A sum of squares for the transverse-field Ising model on a graph of five sites and six bonds

Each site has a spin ½ with Pauli matrices X, Y, Z, and a string is a product of these. Enclose the lowest eigenvalue E₀ of
  (a) H = 2Z₁Z₂ + 2Z₁Z₃ + 4Z₂Z₃ + 2Z₂Z₄ + 2Z₃Z₄ + 2Z₄Z₅ − X₁ − X₂ − X₃ − 2X₄ − 2X₅
  (b) H = 2Z₁Z₂ + 2Z₁Z₃ + 2Z₂Z₃ + 2Z₂Z₄ + 2Z₃Z₄ + Z₄Z₅ − 3X₁ − 2X₂ − 2X₃ − 2X₄ − 2X₅

Bounds are rounded outwards (lower ones down, upper ones up). Unless stated otherwise, percentages come from the rounded numbers as printed.

(a) Giving each term its own lowest eigenvalue, E₀ ≥ −21. The aim is to write the energy as a constant plus squares A†A, whose means cannot be negative. H is unchanged by the site permutation (2 3). Average the ground state over the group that this generates, and write ≃ between operators that then have equal means. Then H ≃ 4Z₁Z₂ + 4Z₂Z₃ + 4Z₂Z₄ + 2Z₄Z₅ − X₁ − 2X₂ − 2X₄ − 2X₅. In A†A, two strings with real coefficients leave a cross term only if they commute, and a relative factor i reverses that. Take
  A₁ = 8 + 3Z₁Z₂ + 2Z₁Z₃ + 10Z₂Z₃ + 2Z₂Z₄ + 2Z₃Z₄ − 5iZ₂Y₃ + iY₃Z₄ − Z₁Z₄
    A₁†A₁ = 212 + 84Z₁Z₂ + 88Z₁Z₃ + 180Z₂Z₃ + 56Z₂Z₄ + 68Z₃Z₄ + 4Z₁Z₄ − 20Z₁Z₂X₃ + 4Z₁X₃Z₄ − 96X₃ ≃ 212 + 172Z₁Z₂ + 180Z₂Z₃ + 124Z₂Z₄ + 4Z₁Z₄ − 20Z₁Z₂X₃ + 4Z₁X₂Z₄ − 96X₂
  A₂ = 5Z₁Z₂ + 2Z₂Z₃ + 2X₃ − 4iY₁Z₂
    A₂†A₂ = 49 + 20Z₁Z₃ + 20Z₁Z₂X₃ − 40X₁ ≃ 49 + 20Z₁Z₂ + 20Z₁Z₂X₃ − 40X₁
  A₃ = 5 − 6X₄ + 3iZ₂Y₄ + 2iZ₃Y₄ + 3iZ₄Y₅
    A₃†A₃ = 83 − 60X₄ + 36Z₂Z₄ + 24Z₃Z₄ − 36Y₄Y₅ + 12Z₂Z₃ ≃ 83 − 60X₄ + 60Z₂Z₄ − 36Y₄Y₅ + 12Z₂Z₃
  A₄ = 6Z₄ + 8Z₅ − 3iY₄ − 6iY₅
    A₄†A₄ = 145 + 96Z₄Z₅ − 36X₄ − 96X₅ + 36Y₄Y₅
Let W = A₁†A₁ + A₂†A₂ + A₃†A₃ + A₄†A₄, and compare it with the energy term by term:
operator | coefficient in W | in 48H
Z₁Z₂ | 172 + 20 = 192 | 192
Z₂Z₃ | 180 + 12 = 192 | 192
Z₂Z₄ | 124 + 60 = 184 | 192
Z₄Z₅ | 96 | 96
X₁ | −40 | −48
X₂ | −96 | −96
X₄ | −60 − 36 = −96 | −96
X₅ | −96 | −96
Z₁Z₄ | 4 | 0
Z₁Z₂X₃ | −20 + 20 = 0 | 0
Z₁X₂Z₄ | 4 | 0
Y₄Y₅ | −36 + 36 = 0 | 0
1 | 212 + 49 + 83 + 145 = 489 | 0
So 48H ≃ W − 489 + 8Z₂Z₄ − 8X₁ − 4Z₁Z₄ − 4Z₁X₂Z₄. As ⟨W⟩ ≥ 0 and no string's mean exceeds 1 in size, E₀ ≥ (−489 − 8 − 8 − 4 − 4)/48 = −171/16 = −10.6875.

For an upper bound, start from the state with X₁ = X₂ = X₃ = X₄ = X₅ = 1. With c = cos θ and s = sin θ, U = exp(iθG/2) has U†PU = cP + i·sPG if P anticommutes with G. Apply U in turn for
  G = Y₂Z₃, c₁ = 3/5, s₁ = −4/5
  G = Y₄Z₅, c₂ = 15/17, s₂ = −8/17
  G = Z₁Y₃, c₃ = 24/25, s₃ = −7/25
  G = Y₂Z₄, c₄ = 24/25, s₄ = −7/25
Only products of the fixed strings have nonzero means in the starting state, so ⟨Z₁Z₂⟩ = ⟨Z₃Z₄⟩ = 0, ⟨Z₁Z₃⟩ = c₁s₃ = −21/125, ⟨Z₂Z₃⟩ = s₁c₃c₄ = −2304/3125, ⟨Z₂Z₄⟩ = c₁s₄ = −21/125, ⟨Z₄Z₅⟩ = s₂ = −8/17, ⟨X₁⟩ = c₃ = 24/25, ⟨X₂⟩ = c₁c₄ = 72/125, ⟨X₃⟩ = c₁c₃ = 72/125, ⟨X₄⟩ = c₂c₄ = 72/85, ⟨X₅⟩ = c₂ = 15/17. This gives ⟨H⟩ = 2·(−21/125) + 4·(−2304/3125) + 2·(−21/125) + 2·(−8/17) − 24/25 − 72/125 − 72/125 − 2·(72/85) − 2·(15/17) ≤ −10.1331.

Hence −10.6875 ≤ E₀ ≤ −10.1331, a gap of 5.5% of the trial energy's depth below the spectrum's mean (at 0). Numerically (uncertified) E₀ ≈ −10.2420, so the lower bound has 80% of the slack. Of the unrounded lower bound's slack in the ground state, in shares rounded to add up, the squares in turn hold 9%, 14%, 9%, 2%, and the leftover terms 66%.

(b) Term by term, E₀ ≥ −22. Average as before. Then H ≃ 4Z₁Z₂ + 2Z₂Z₃ + 4Z₂Z₄ + Z₄Z₅ − 3X₁ − 4X₂ − 2X₄ − 2X₅. Take
  A₁ = 7 + 2Z₂Z₃ + Z₂Z₄ − 8X₃ + 2iY₁Z₃ + 4iY₃Z₄
    A₁†A₁ = 138 + 28Z₂Z₃ + 14Z₂Z₄ − 112X₃ + 68Z₃Z₄ − 32Y₁Y₃ ≃ 138 + 28Z₂Z₃ + 82Z₂Z₄ − 112X₂ − 32Y₁Y₂
  A₂ = 2 + Z₄Z₅ − 2X₅
    A₂² = 9 + 4Z₄Z₅ − 8X₅
  A₃ = 3Z₁ + Z₂ + 2Z₃ − 2iY₁ − iY₃
    A₃†A₃ = 19 + 6Z₁Z₂ + 12Z₁Z₃ − 12X₁ + 4Z₂Z₃ − 4X₃ + 4Y₁Y₃ ≃ 19 + 18Z₁Z₂ − 12X₁ + 4Z₂Z₃ − 4X₂ + 4Y₁Y₂
  A₄ = 2Z₂ + 3Z₃ + 6Z₄ − 6iY₄
    A₄†A₄ = 85 + 12Z₂Z₃ + 24Z₂Z₄ + 36Z₃Z₄ − 72X₄ ≃ 85 + 12Z₂Z₃ + 60Z₂Z₄ − 72X₄
Let W = A₁†A₁ + 9A₂² + 8A₃†A₃ + A₄†A₄:
operator | in W | in 36H
Z₁Z₂ | 8·18 = 144 | 144
Z₂Z₃ | 28 + 8·4 + 12 = 72 | 72
Z₂Z₄ | 82 + 60 = 142 | 144
Z₄Z₅ | 9·4 = 36 | 36
X₁ | 8·(−12) = −96 | −108
X₂ | −112 + 8·(−4) = −144 | −144
X₄ | −72 | −72
X₅ | 9·(−8) = −72 | −72
Y₁Y₂ | −32 + 8·4 = 0 | 0
1 | 138 + 9·9 + 8·19 + 85 = 456 | 0
So 36H ≃ W − 456 + 2Z₂Z₄ − 12X₁. Thus E₀ ≥ (−456 − 2 − 12)/36 = −235/18 ≥ −13.0556.

For an upper bound, start from the state with X₁ = X₂ = X₃ = X₄ = X₅ = 1. Apply U in turn for
  G = Y₃Z₄, c₁ = 15/17, s₁ = −8/17
  G = Y₁Z₃, c₂ = 12/13, s₂ = −5/13
  G = Z₂Y₄, c₃ = 12/13, s₃ = −5/13
  G = Y₁Z₂, c₄ = 12/13, s₄ = −5/13
Then ⟨Z₁Z₂⟩ = c₂s₄ = −60/169, ⟨Z₁Z₃⟩ = s₂c₄ = −60/169, ⟨Z₂Z₃⟩ = ⟨Z₄Z₅⟩ = 0, ⟨Z₂Z₄⟩ = c₁s₃ = −75/221, ⟨Z₃Z₄⟩ = s₁c₃ = −96/221, ⟨X₁⟩ = c₂c₄ = 144/169, ⟨X₂⟩ = c₃c₄ = 144/169, ⟨X₃⟩ = c₁c₂ = 180/221, ⟨X₄⟩ = c₁c₃ = 180/221, ⟨X₅⟩ = 1. This gives ⟨H⟩ = 2·(−60/169) + 2·(−60/169) + 2·(−75/221) + 2·(−96/221) − 3·(144/169) − 2·(144/169) − 2·(180/221) − 2·(180/221) − 2 ≤ −12.4859.

Hence −13.0556 ≤ E₀ ≤ −12.4859, a gap of 4.6% of the trial energy's depth below the spectrum's mean (at 0). Numerically E₀ ≈ −12.6922, so the lower bound has 64% of the slack. The squares hold 11%, 15%, 18%, 35%, and the leftover terms 21%.